Lowest level of a polyomino of 19 squares with repulsive, hard and free walls

· A · B · · ·
· C D E · · ·
· F G H I J K
L M N O P Q ·
· · · R · · ·
· · · S · · ·

In the union of these 19 unit squares, a particle has the energy ∫|∇ψ|² + ∮αψ², so that ∂ψ/∂n + αψ = 0 on the boundary. Here α = 0 (free, or Neumann) along the top of D and the left of RS; α = ∞ (hard, ψ = 0) along the top of L, the right of A and the top of IJK; and α = 3 on every other wall. Bound the lowest eigenvalue λ, in the continuum. How does λ respond to a change of one wall?

Bounds are rounded outwards (lower ones down, upper ones up). Gaps come from the printed bounds.

Along a straight run of squares, the energy per unit probability is at least the lowest level of an interval with the same length and end coefficients.

direction | runs | length | α at the ends | level ≥
along x | A | 1 | 3, ∞ | 6.030
along x | B | 1 | 3, 3 | 3.906
along x | CDE | 3 | 3, 3 | 0.741
along x | FGHIJK, LMNOPQ | 6 | 3, 3 | 0.222
along x | R, S | 1 | 0, 3 | 1.421
along y | ACFM | 4 | 3, 3 | 0.455
along y | BEHORS | 6 | 3, 3 | 0.222
along y | DGN | 3 | 0, 3 | 0.222
along y | IP, JQ | 2 | 3, ∞ | 1.844
along y | K, L | 1 | 3, ∞ | 6.030

No square's two runs are cheaper than G's, so slicing gives λ ≥ 0.444.

From above, try a piecewise bilinear ψ with these corner values:

 ·  0  0  0  1  ·  ·  ·
 ·  2  0  7  3  ·  ·  ·
 ·  5 15 17  0  0  0  0
 0  0 17 20 14  6  1  0
 0  2  4 11  7  2  1  ·
 ·  ·  ·  7  2  ·  ·  ·
 ·  ·  ·  2  1  ·  ·  ·

Summed over A to S, ∫|∇ψ|² = (16 + 160 + 726 + 1084 + 904 + 1156 + 76 + 1348 + 760 + 136 + 4 + 16 + 948 + 892 + 538 + 444 + 94 + 244 + 124)/6 = 4835/3 and ∫ψ² = (16 + 346 + 1416 + 3958 + 2050 + 3646 + 10750 + 6496 + 1264 + 172 + 4 + 16 + 1608 + 6526 + 6352 + 2112 + 268 + 1762 + 382)/36 = 12286/9. The integral of ψ² is 512/3 where α = 3. So λ ≤ 19113/12286 ≤ 1.556.

Hersch's method gives each shared edge its own number p, and adds p∫ψ² over that edge to the energy on one side and −p∫ψ² on the other, which changes nothing in total. Each square then separates into intervals with these Robin coefficients at their ends (α at walls), and λ is at least the lowest square's level. The table gives each interval's two coefficients and its ground state, with rounded constants and coordinates measured within the square, and adds up the exact levels, each rounded down.

square | x ends: ground state | y ends: ground state | level ≥
A | (3, ∞): sin(2.46(1−x)) | (−2.2, 3): sinh(2.19(1−y) + 0.93) | 6.030 − 4.803 = 1.227
B | (3, 3): sin(1.98x + 0.58) | (−1.7, 3): sinh(1.67(1−y) + 0.63) | 3.906 − 2.775 = 1.131
C | (3, −0.8): sinh(0.340x + 0.11) | (0, 2.2): cos(1.11y) | −0.116 + 1.221 = 1.105
D | (0.8, 0.6): cos(1.12x − 0.62) | (−0.2, 0): cosh(0.463(1−y)) | 1.244 − 0.215 = 1.029
E | (−0.6, 3): sin(0.574(1−x) + 0.19) | (−0.2, 1.7): sin(0.871(1−y) + 0.47) | 0.330 + 0.759 = 1.089
F | (3, −0.4): sin(0.856x + 0.28) | (0.4, 0): cos(0.593(1−y)) | 0.732 + 0.351 = 1.083
G | (0.4, 0.1): cos(0.679x − 0.53) | (0.4, 0.2): cos(0.750y − 0.49) | 0.460 + 0.562 = 1.022
H | (−0.1, 1.1): cos(0.812x + 0.12) | (0.2, 0.2): cos(0.622y − 0.31) | 0.659 + 0.387 = 1.046
I | (−1.1, 1): cosh(1.11(1−x) + 1.5) | (−0.1, ∞): sin(1.50(1−y)) | −1.239 + 2.263 = 1.024
J | (−1, 2.2): sinh(0.851(1−x) + 0.41) | (−0.3, ∞): sin(1.35(1−y)) | −0.724 + 1.829 = 1.105
K | (−2.2, 3): sinh(2.19(1−x) + 0.93) | (3, ∞): sin(2.46(1−y)) | −4.803 + 6.030 = 1.227
L | (3, −2.2): sinh(2.19x + 0.93) | (3, ∞): sin(2.46(1−y)) | −4.803 + 6.030 = 1.227
M | (2.2, −0.5): sin(0.616x + 0.27) | (3, −0.4): sin(0.856y + 0.28) | 0.379 + 0.732 = 1.111
N | (0.5, −0.1): cos(0.555x − 0.73) | (3, −0.4): sin(0.856y + 0.28) | 0.308 + 0.732 = 1.040
O | (0.1, 0.8): cos(0.863x − 0.12) | (0.7, −0.2): cos(0.555y − 0.90) | 0.744 + 0.307 = 1.051
P | (−0.8, 1): sinh(0.751(1−x) + 0.97) | (3, 0.1): sin(1.25y + 0.40) | −0.564 + 1.573 = 1.009
Q | (−1, 3): sinh(0.781(1−x) + 0.27) | (3, 0.3): sin(1.36y + 0.43) | −0.610 + 1.853 = 1.243
R | (0, 3): cos(1.19x) | (0.9, −0.7): sinh(0.635y + 0.88) | 1.421 − 0.404 = 1.017
S | (0, 3): cos(1.19x) | (3, −0.9): sinh(0.597y + 0.20) | 1.421 − 0.357 = 1.064

Hence λ ≥ 1.009, set by P. Subdividing tightens this. Each row below uses the optimal p on its grid for the lower bound, and Rayleigh–Ritz with piecewise biquadratic functions for the upper one. Graded parts grow as 1:3:5:… from both ends.

parts per side | numbers p | functions | lower | upper | gap/upper | time
1 | 24 | 92 | 1.053 | 1.265 | 17% | 10 ms
2 equal | 124 | 338 | 1.099 | 1.233 | 11% | 20 ms
4 graded | 552 | 1286 | 1.145 | 1.204 | 4.9% | 60 ms
8 graded | 2320 | 5006 | 1.168 | 1.193 | 2.1% | 0.2 s
16 graded | 9504 | 19742 | 1.1789 | 1.1890 | 0.85% | 1.1 s

With a single wall changed, the same two methods give these enclosures of λ, for seven of the 18 walls.

wall | α | lower | upper
left of RS | 0 → ∞ | 1.242 | 1.263
top of D | 0 → ∞ | 1.336 | 1.345
top of IJK | ∞ → 0 | 0.9039 | 0.9088
top of L | ∞ → 0 | 1.149 | 1.162
right of A | ∞ → 0 | 1.097 | 1.104
top of A | 3 → 0 | 1.175 | 1.190
bottom of LMN | 3 → 0 | 0.860 | 0.871